A band-filling lower bound for the infinite-U Hubbard model on the triangular lattice at n = 2/3

Spin-½ electrons move on an infinite two-dimensional lattice, and the operators c are projected so that no site is doubly occupied. The bond vectors, in the lattice basis, are (1,0), (0,1), (1,1). Each site has six bonds.

  H = −Σ_bonds t T_ij,

with T_ij = Σ_σ (c†_iσ c_jσ + h.c.) and n_i = n_i↑ + n_i↓. Here t = −1. There are n = 2/3 electrons per site, and e is the ground-state energy per site. How well does Pauli's principle for the projected operators bound e?

Bounds are rounded outwards (lower ones down, upper ones up), and a tiny safety margin can shift even round values. Gaps and percentages come from the printed numbers.

All sites are equivalent, so a ground state averaged over lattice symmetries and spin rotations has ⟨n_iσ⟩ = 1/3. The projected operators obey {c_iσ, c†_jσ} = δ_ij (1 − n_i,−σ), so a level ε of the hopping matrix holds at most 2/3 of an electron of each spin. For any μ,
  e ≥ (2/3)μ + 2 avg f(ε), with f = min(0, τ) and τ = (2/3)(ε − μ),
where avg is the mean over the levels.

The band is ε = 2 cos k₁ + 2 cos k₂ + 2 cos(k₁ + k₂). Let w sum the products of t over the walks of j steps from the origin to each site. By j:
    1: −1 on (−1,−1), (−1,0), (0,−1), (0,1), (1,0), (1,1). Σw² = 6.
    2: 6 on (0,0); 2 on (−2,−1), (−1,−2), (−1,−1), (−1,0), (−1,1), (0,−1), (0,1), (1,−1), (1,0), (1,1), (1,2), (2,1); 1 on (−2,−2), (−2,0), (0,−2), (0,2), (2,0), (2,2). Σw² = 90.
    3: −15 on 6 sites; −12 on (0,0); −6 on 12 sites; −3 on 12 sites; −1 on 6 sites. Σw² = 2040.
    4: 90 on (0,0); 60 on 6 sites; 48 on 6 sites; 34 on 6 sites; 16 on 12 sites; 12 on 6 sites; 6 on 6 sites; 4 on 12 sites; 1 on 6 sites. Σw² = 54810.
    5: −360 on (0,0); −340 on 6 sites; −220 on 6 sites; −200 on 6 sites; −120 on 12 sites; −75 on 6 sites; −40 on 6 sites; −35 on 12 sites; −20 on 6 sites; −10 on 12 sites; −5 on 12 sites; −1 on 6 sites. Σw² = 1588356.
    6: 2040 on (0,0); 1680 on 6 sites; 1320 on 6 sites; 1095 on 6 sites; 690 on 12 sites; 530 on 6 sites; 330 on 6 sites; 270 on 12 sites; 156 on 6 sites; 90 on 12 sites; 66 on 12 sites; 30 on 6 sites; 20 on 6 sites; 15 on 12 sites; 6 on 12 sites; 1 on 6 sites. Σw² = 47977776.
The moment M_j = avg ε^j is (−1)^j w at the start, and M_2j = Σw². These and longer walks give M_1 = 0, M_2 = 6, M_3 = 12, M_4 = 90, M_5 = 360, M_6 = 2040, M_7 = 10080 and M_8 = 54810.

A site's |t| add up to 6, so x = ε/6 lies in [−1, 1], and any polynomial p(x) ≤ f there gives a bound. It suffices that p ≤ 0 and p ≤ τ, which exact root isolation confirms. The mean of x^j is M_j/6^j.
  μ = 0: τ = (2/3)ε, p = −2.448x² + 2x − 0.409, and 0 + 2(−0.409 − 2.448 × 1/6) gives e ≥ −1.6340.
  μ = −1.1: τ = (2/3)ε + 11/15, p = −2.065x⁴ + 3.893x³ − 2.314x² + 0.452x − 0.029, and −11/15 + 2(−0.029 − 2.314 × 1/6 + 3.893 × 1/18 − 2.065 × 5/72) gives e ≥ −1.4170.
  μ = −1: τ = (2/3)ε + 2/3, p = 2.409x⁶ − 3.672x⁵ − 1.359x⁴ + 4.85x³ − 2.689x² + 0.489x − 0.029, and −2/3 + 2(−0.029 − 2.689 × 1/6 + 4.85 × 1/18 − 1.359 × 5/72 − 3.672 × 5/108 + 2.409 × 85/1944) gives e ≥ −1.4002.
For the last, with each entry rounded from its exact value:
ε | τ | f | p
−6 | −3.333 | −3.333 | −3.335
−4.5 | −2.333 | −2.333 | −3.084
−3 | −1.333 | −1.333 | −1.485
−1.5 | −0.333 | −0.333 | −0.396
0 | 0.667 | 0 | −0.029
1.5 | 1.667 | 0 | −0.007
3 | 2.667 | 0 | −0.013
4.5 | 3.667 | 0 | −0.001
6 | 4.667 | 0 | −0.001

Upper bounds come from trial states. Uncorrelated sites, filled at random, have energy 0. A Fermi sea with one fixed spin direction on each site (a net spin of 0.33 per site) gives e ≤ −1.0112. Separate strips holding 5/6 of the bonds, in matrix-product states of bond dimension 50, give e ≤ −0.9081. A gap is the distance from a lower bound to −1.0112, relative to the energy 1.0112 gained over the uncorrelated sites.

Higher degrees use longer walks:
highest degree allowed | μ | lower bound | gap | seconds
2 | 0 | −1.6340 | 62% | 0.2
4 | −1.1 | −1.4170 | 40% | 0.2
6 | −1 | −1.4002 | 38% | 0.2
8 | −0.7 | −1.3620 | 35% | 0.2
12 | −0.9 | −1.3431 | 33% | 0.3
16 | −0.82 | −1.3341 | 32% | 0.4
24 | −0.84 | −1.3274 | 31% | 2

Without the projection, the degree-24 bound on the free band is −1.5475, a gap of 53%. The table's last row closes 41% of that.

Anderson's bound instead spreads one cell of H − μN over equivalent terms of an operator h on the sites 00 01 10 11 12 21, numbered from 1, and takes its lowest level over all particle numbers. Sites are named by position, so 10 is the site at (1,0). The best weights, at μ = 1.11, round to
  h = 0.46(T_12 + T_13)/2 + 0.41 T_14 + 1.01(T_24 + T_34)/2 + 0.23(T_25 + T_36)/2 + 0.89(T_45 + T_46)/2 − 0.05 n_1 − 0.19(n_2 + n_3)/2 − 0.6 n_4 − 0.27(n_5 + n_6)/2.
With 0, 1, 2, … electrons the lowest levels are about 0.00, −1.33, −1.75, −1.981, −2.024, −2.023, −1.11. The proved minimum gives e ≥ −2.0244 + 1.11 × 2/3 = −1.2844. A separate certificate, not shown, has less rounded coefficients, and its own minimum over all particle numbers gives −1.2834.
Below, n varies, and new upper bounds are from mean-field states.
n | no projection | degree 24 | cluster | upper bound
1/8 | −0.3590 | −0.3579 | −0.3751 | −0.3357
1/4 | −0.6811 | −0.6705 | −0.7501 | −0.6078
1/2 | −1.2328 | −1.1606 | −1.3417 | −0.9882
2/3 | −1.5475 | −1.3274 | −1.2834 | −1.0112
3/4 | −1.6845 | −1.2982 | −1.1681 | −0.9151
7/8 | −1.8602 | −0.9759 | −0.7501 | −0.5922
The cluster beats the degree-24 bound at n = 2/3, 3/4 and 7/8.

Result: −1.2834 ≤ e ≤ −1.0112, a gap of 27%. The lower bound comes from the separate certificate for the cluster.